Casimir bounds for spins 5/2 on a tetrahedron inside an eight-membered ring

All 12 sites have spin s = 5/2. H = Σ J Sᵢ·Sⱼ over 26 bonds:
J = 4 on 1–6, 1–12, 2–6, 2–8, 3–8, 3–10, 4–10, 4–12
J = 3 on 1–5, 2–7, 3–9, 4–11
J = 1 on 5–6, 5–12, 6–7, 7–8, 8–9, 9–10, 10–11, 11–12
J = −1 on 1–2, 1–3, 1–4, 2–3, 2–4, 3–4
Bound E₀, the lowest of its 2.2×10⁹ energies, by splitting H into solvable pieces.

Bounds, including those in the coupled state's steps, are rounded outwards (lower ones down, upper ones up). Gaps, the slack and its shares come from the printed numbers.

If H is a sum of pieces, E₀ is at least the sum of their lowest eigenvalues. S(A) sums the spins on the sites A, so S(A)² = Σ s(s+1) + 2Σ Sᵢ·Sⱼ. Two such spins of sizes a and b, coupled to c (written a ⊗ b → c), have S(A)·S(B) = [c(c+1) − a(a+1) − b(b+1)]/2. Images are under the 8 symmetries generated by (2 4)(6 12)(7 11)(8 10) and (1 2)(3 4)(5 7)(8 12)(9 11).

Minimizing each bond, E₀ ≥ −6×(5/2)×(5/2) − 4×3×(5/2)×(5/2 + 1) − 8×4×(5/2)×(5/2 + 1) − 8×(5/2)×(5/2 + 1) = −492.5. That would need S₆·S(1,2,5,7) = −4×8.75 = −35, below its minimum −27.5.

A star is a site with some of its neighbours. A linear program shares the couplings among stars:
  S₆·S(1,2,5,7) ≥ −(5/2)×(10 + 1) = −27.5; likewise S₈·S(2,3,7,9), S₁₀·S(3,4,9,11) and S₁₂·S(1,4,5,11)
  3 S₁·S(5,6,12) ≥ −3×(5/2)×(15/2 + 1) = −63.75; likewise S₂·S(6,7,8), S₃·S(8,9,10) and S₄·S(10,11,12)
  −S₁·S₂ ≥ −(5/2)×(5/2) = −6.25; likewise S₁·S₄, S₂·S₃ and S₃·S₄
  −S₁·S₃ ≥ −(5/2)×(5/2) = −6.25; likewise S₂·S₄
Pairs in several pieces get their full J: 3 + 1 = 4 on 1–6 (and pairs equivalent by symmetry). So E₀ ≥ −4×27.5 − 4×63.75 − 4×6.25 − 2×6.25 = −402.5. No weights do better: ⟨Sᵢ·Sⱼ⟩ = 6.25 on 1–2, 1–3; −6.25 on 1–5, 5–6; −7.5 on 1–6 (and images) obeys all such inequalities at this energy. But it makes S(1,5,6)² = 26.25 + 2×(−2×6.25 − 7.5) = −13.75, below its minimum 0.75.

Adding triangles and tetrahedra:
  S₁·S(5,6,12) ≥ −(5/2)×(15/2 + 1) = −21.25; likewise S₂·S(6,7,8), S₃·S(8,9,10) and S₄·S(10,11,12)
  2 S₁·S(6,12) ≥ −2×(5/2)×(5 + 1) = −30; likewise S₂·S(6,8), S₃·S(8,10) and S₄·S(10,12)
  0.5 S(1,5,6)² ≥ 0.5×(1/2)×(3/2) = 0.375 [8 images]
  −S₁·S₂ ≥ −(5/2)×(5/2) = −6.25; likewise S₁·S₄, S₂·S₃ and S₃·S₄
  −S₁·S₃ ≥ −(5/2)×(5/2) = −6.25; likewise S₂·S₄
Pairs in several pieces get their full J: 3×1 = 3 on 1–5; 2 + 2×1 = 4 on 1–6 (and pairs equivalent by symmetry). Subtract the squares' s(s+1) terms, 12×8.75 = 105. So E₀ ≥ −4×21.25 − 4×30 + 8×0.375 − 4×6.25 − 2×6.25 − 105 = −344.5. Bicliques such as S(1,2)·S(3,4,6) gain nothing.

S(A)², S(B)² and S(A)·S(B) commute, so mixed pieces are solvable too, bonded or not:
  3 S₁·S(5,6,12) + 0.5 S(5,6,12)² is least at 5/2 ⊗ 15/2 → 5: 3×(−21.25) + 0.5×63.75 = −31.875 [4 images]
  S₆·S(1,2) − 0.5 S(1,2)² is least at 5/2 ⊗ 5 → 5/2: (−15) − 0.5×30 = −30 [4 images]
  −S₁·S₃ ≥ −(5/2)×(5/2) = −6.25; likewise S₂·S₄
  −S₆·S₈ ≥ −(5/2)×(5/2) = −6.25; likewise S₆·S₁₂, S₈·S₁₀ and S₁₀·S₁₂
Pairs in several pieces get their full J: 3 + 1 = 4 on 1–6; 1 − 1 = 0 on 6–8 (and pairs equivalent by symmetry). Subtract the squares' s(s+1) terms, 2×8.75 = 17.5. So E₀ ≥ −4×31.875 − 4×30 − 2×6.25 − 4×6.25 − 17.5 = −302.5.

Any state's mean energy bounds E₀ from above. A collinear state with 5…12 down frustrates 5–6, 5–12, 6–7, 7–8, 8–9, 9–10, 10–11, 11–12 and gives −8×25 − 4×18.75 − 6×6.25 + 8×6.25 = −262.5. In a coupled state Sᵢ acts as gᵢS(A) (projection theorem), with g = 1 at first. Joining A to B adds the energy K times the product S(A)·S(B), where K = Σ J gᵢgⱼ over the bonds between them:
  Align S(5,6,12) to 15/2: g = 1/3, inner bonds 2×1×6.25 = 12.5.
  Align S(7,8) to 5: g = 1/2, inner bonds 1×6.25 = 6.25.
  Align S(9,10) to 5: g = 1/2, inner bonds 1×6.25 = 6.25.
  S₁ with S(5,6,12), 5/2 ⊗ 15/2 → 5: product (30 − 8.75 − 63.75)/2 = −21.25, K = 3×(1/3) + 2×4×(1/3) = 11/3, energy −935/12; g scales by (8.75 − 21.25)/30 = −5/12 and 17/12.
  S(1,5,6,12) with S(7,8), 5 ⊗ 5 → 10: product (110 − 30 − 30)/2 = 25, K = 1×(17/36)×(1/2) = 17/72, energy 425/72; g scales by 1/2 and 1/2.
  S(1,5,6,7,8,12) with S₂, 10 ⊗ 5/2 → 15/2: product (63.75 − 110 − 8.75)/2 = −27.5, K = −1×(−5/24) + 4×(17/72) + 3×(1/4) + 4×(1/4) = 209/72, energy < −79.826; g scales by (110 − 27.5)/63.75 = 22/17 and −5/17.
  S(1,2,5,6,7,8,12) with S(9,10), 15/2 ⊗ 5 → 25/2: product (168.75 − 63.75 − 30)/2 = 37.5, K = 1×(11/34)×(1/2) = 11/68, energy 825/136; g scales by (63.75 + 37.5)/168.75 = 3/5 and 2/5.
  S(1,2,5…10,12) with S₃, 25/2 ⊗ 5/2 → 10: product (110 − 168.75 − 8.75)/2 = −33.75, K = −1×(−11/68) − 1×(−3/17) + 4×(33/170) + 3×(1/5) + 4×(1/5) = 171/68, energy < −84.871; g scales by (168.75 − 33.75)/110 = 27/22 and −5/22.
  S(1,2,3,5…10,12) with S₁₁, 10 ⊗ 5/2 → 25/2: product (168.75 − 110 − 8.75)/2 = 25, K = 1×(27/110) + 1×(9/40) = 207/440, energy 1035/88; g scales by (110 + 25)/168.75 = 4/5 and 1/5.
  S(1,2,3,5…12) with S₄, 25/2 ⊗ 5/2 → 10: product (110 − 168.75 − 8.75)/2 = −33.75, K = −1×(−27/170) − 1×(−162/935) − 1×(−2/11) + 4×(54/275) + 3×(1/5) + 4×(9/50) > 2.61935, energy < −88.403.
So E₀ ≤ 12.5 + 2×6.25 − 935/12 + 425/72 − 79.826 + 825/136 − 84.871 + 1035/88 − 88.403 < −282.28, with S = 10.

method | certified E₀ | relative gap to −291.81
26 bonds | ≥ −492.50 | 69%
+ 288 stars | ≥ −402.50 | 38%
+ 17 triangles and tetrahedra | ≥ −344.50 | 18%
+ 27 bicliques | ≥ −344.50 | 18%
14 pieces as above | ≥ −302.50 | 3.7%
SDP, ⟨O†O⟩ ≥ 0 for O linear in the spins (13 moments, <0.1 s) | ≥ −367.51 | 26%
SDP, O quadratic (330 moments, 0.3 s) | ≥ −292.29 | 0.16%
collinear | ≤ −262.50 | 10%
coupled | ≤ −282.28 | 3.3%
matrix-product state (80 multiplets kept, S = 10, 3 s) | ≤ −291.81 | 0

Uncertified ⟨Sᵢ·Sⱼ⟩, averaged over images, in the matrix-product state (coupled state in brackets): 5.83 (5.80) on 1–2, 5.59 (5.65) on 1–3, −6.63 (−6.86) on 1–5, −7.03 (−6.69) on 1–6, 5.92 (6.09) on 5–6. The last split's slack, −291.81 + 302.5 = 10.69, divides among its pieces by how far their means in that state (from unrounded correlations) exceed their minima:
piece | mean | minimum | share with images
S₆·S(1,2) − 0.5 S(1,2)² | −28.64 | −30 | 51%
3 S₁·S(5,6,12) + 0.5 S(5,6,12)² | −31.13 | −31.875 | 28%
−S₁·S₃ | −5.59 | −6.25 | 12%
−S₆·S₈ | −6.01 | −6.25 | 9%